Weighted cluster bounds for the Kondo lattice model on the breathing kagome lattice at n = 1

Spin-½ electrons move on an infinite two-dimensional lattice with sites A, B and C in each cell. Each site i also has a localized spin ½, labelled i′. Each cell's bonds, with the far end's cell offset in brackets, are of two types:
  α (up triangles): A–B, A–C, B–C, with t = 1
  β (down triangles): B–A(1,0), C–A(0,1), B–C(1,−1), with t = 0.3
Each site has four bonds.

  H = −Σ_bonds t T_ij + Σ_sites J_K S_i·S_i′,

with T_ij = Σ_σ (c†_iσ c_jσ + h.c.), n_i = n_i↑ + n_i↓ and S_i the spin at i. Here J_K = 2. There is n = 1 electron per site, and e is the ground-state energy per site. How well do clusters of 2 to 5 sites, and stars, bound e from below?

Bounds are rounded outwards (lower ones down, upper ones up), and levels are rounded down unless marked “about”. Unless stated otherwise, gaps and percentages come from the printed numbers.

Single bonds. Sharing each site's terms equally among its bonds writes H as a sum of two-site operators h.
  α, 3 per cell: h = −T_12 + 0.5(S_1·S_1′ + S_2·S_2′). With N = 0 to 4 electrons the lowest levels are 0, −0.125 − 0.25√21 ≥ −1.2707, −2.0610, −0.125 − 0.25√21 ≥ −1.2707 and 0.
  β, 3 per cell: h = −0.3 T_12 + 0.5(S_1·S_1′ + S_2·S_2′). The levels are 0, −0.125 − 0.05√91 ≥ −0.6020, −0.8883, −0.125 − 0.05√91 ≥ −0.6020 and 0.
The minima add, so e ≥ [3 × (−2.061) + 3 × (−0.8883)]/3 = −2.9493.

Stars. Give each site its own terms and half of each of its bonds. Its neighbours then enter through a single orbital 2, with hopping ½√(Σt²).
  Σt² = 2 × 1² + 2 × 0.3², so h = −√0.545 T_12 + 2 S_1·S_1′, with lowest levels 0, −0.75 − 0.05√443 ≥ −1.8024, −1.9325, −0.75 − 0.05√443 ≥ −1.8024 and 0 for N = 0 to 4.
So e ≥ 3 × (−1.9325)/3 = −1.9325.

Upper bounds come from trial states. Uncorrelated sites, filled at random so as to minimize just the on-site terms, have energy −1.5. A Fermi sea among frozen local spins (hardly any net spin) gives e ≤ −1.2973. Separate strips holding 5/6 of the bonds, in matrix-product states of bond dimension 120, give e ≤ −1.8593. A gap is the distance from a lower bound to −1.8593, relative to the energy −1.5 + 1.8593 = 0.3593 gained over the uncorrelated sites.

Anderson's clusters. Averaging a ground state over the lattice's symmetries keeps its energy and gives equivalent terms equal means. All sites are equivalent. So if a cluster operator h has the same total coefficient, for each type of term, as one cell of H − μ Σ n_i, then 3e − 3μ = ⟨h⟩, which is at least the lowest level λ of h over all sectors of particle number and Sᶻ. Each bound has its own best μ, and a cluster's means refer to a mixture of the lowest states of h with the right density. The table gives the lower bound on e when each total is shared equally, and when the shares are optimized. Sites are named by position, so B10 is site B of cell (1,0).
row | sites | shape | bonds | largest sector | equal weights | optimized | gap | seconds
(a) | A01 B01 C10 | path | 1α 1β | 56 | −2.6765 | −2.3756 | 144% | <0.1
(b) | A00 B00 C00 A01 | triangle, one dangling site | 3α 1β | 346 | −2.0601 | −1.9295 | 20% | 0.2
(c) | A00 B00 C00 A01 B01 | triangle, two dangling sites | 4α 1β | 2252 | −2.0746 | −1.9295 | 20% | 4
(d) | A01 B01 C01 C10 A11 | two triangles | 3α 3β | 2252 | −2.0660 | −1.8867 | 7.6% | 2
With equal weights (c) and (d) each lose to some smaller cluster. Optimized, (b) with 4 sites beats every equal-weight row.

Number the sites as listed, from 1. Row (a) has bonds α 12, β 23. Its optimized weights, at μ = 0, round to
  h = −3 T_12 − 0.9 T_23 + 0.63 S_1·S_1′ + 5.37 S_2·S_2′.
With 0, 1, 2, … electrons the lowest levels are about 0.00, −5.74, −7.124, −7.127, −7.124, −5.74, 0.00. The proved minimum gives e ≥ −7.1267/3 ≥ −2.3756.

Row (b) has bonds α 12 13 23, β 34. Its optimized weights, at μ = 0.19, round to
  h = −0.32 T_12 − 2.68(T_13 + T_23)/2 − 0.9 T_34 + 0.86(S_1·S_1′ + S_2·S_2′)/2 + 5.14 S_3·S_3′ − 0.47(n_1 + n_2)/2 − 0.11 n_3 + 0.01 n_4.
The levels are about 0.00, −4.95, −6.00, −6.353, −6.358, −6.364, −6.12, −5.76, −1.14. The proved minimum gives e ≥ [−6.3638 + 0.19 × 3]/3 ≥ −1.9313. A separate certificate, not shown, has less rounded coefficients, and its own minimum over all particle numbers gives −1.9295.

Row (d) has bonds α 12 13 23, β 24 25 45. In its certificate, at μ = 0.14, h is the sum over rows of the coefficient times the average of the operators.
operators | equal share | mean at equal shares (uncertified) | optimized coefficient, rounded
T_ij on α bonds, total −3:
  T_12, T_23 | 2/3 | 0.85 | −2.62
  T_13 | 1/3 | 0.90 | −0.38
T_ij on β bonds, total −0.9:
  T_24, T_25 | 2/3 | 0.32 | −0.9
  T_45 | 1/3 | 0.35 | 0
S_i·S_i′, total 6:
  S_1·S_1′, S_3·S_3′ | 2/5 | −0.45 | 1.05
  S_2·S_2′ | 1/5 | −0.43 | 4.95
  S_4·S_4′, S_5·S_5′ | 2/5 | −0.70 | 0
n_i, total −0.42:
  n_1, n_3 | 2/5 | 0.99 | −0.43
  n_2 | 1/5 | 0.99 | 0.01
  n_4, n_5 | 2/5 | 1.01 | 0
The levels are about 0.00, −4.64, −5.73, −6.081, −6.081, −6.081, −6.081, −6.076, −5.82, −5.33, −0.84. The proved minimum gives e ≥ [−6.0812 + 0.14 × 3]/3 ≥ −1.8871. A separate certificate with less rounded coefficients gives −1.8867. Equal weights let ⟨S_2·S_2′⟩ exceed ⟨S_4·S_4′⟩ by 0.27, and the optimum brings both to about −0.56.

Reweighting (d) gains 0.1793, or 87% of its gap at equal weights. By the unrounded bounds of separate runs, reweighting only S_i·S_i′ gives 49% of that gain, only n_i gives 1% and only T_ij gives under 1%. Reweighting all but S_i·S_i′ gives 1%, all but n_i gives 99% and all but T_ij gives 49%.

The gap 0.0274 of (d) splits among the terms of H by the difference of their uncertified means:
term | coefficient per site | mean in the bound | in the best trial state | part of the gap
T_ij on α bonds | −1 | 0.686 | 0.657 | 0.029
T_ij on β bonds | −0.3 | 0.288 | 0.120 | 0.050
S_i·S_i′ | 2 | −0.557 | −0.583 | −0.052

Result: −1.8867 ≤ e ≤ −1.8593, a gap of 7.6%. The lower bound comes from the separate certificate for row (d).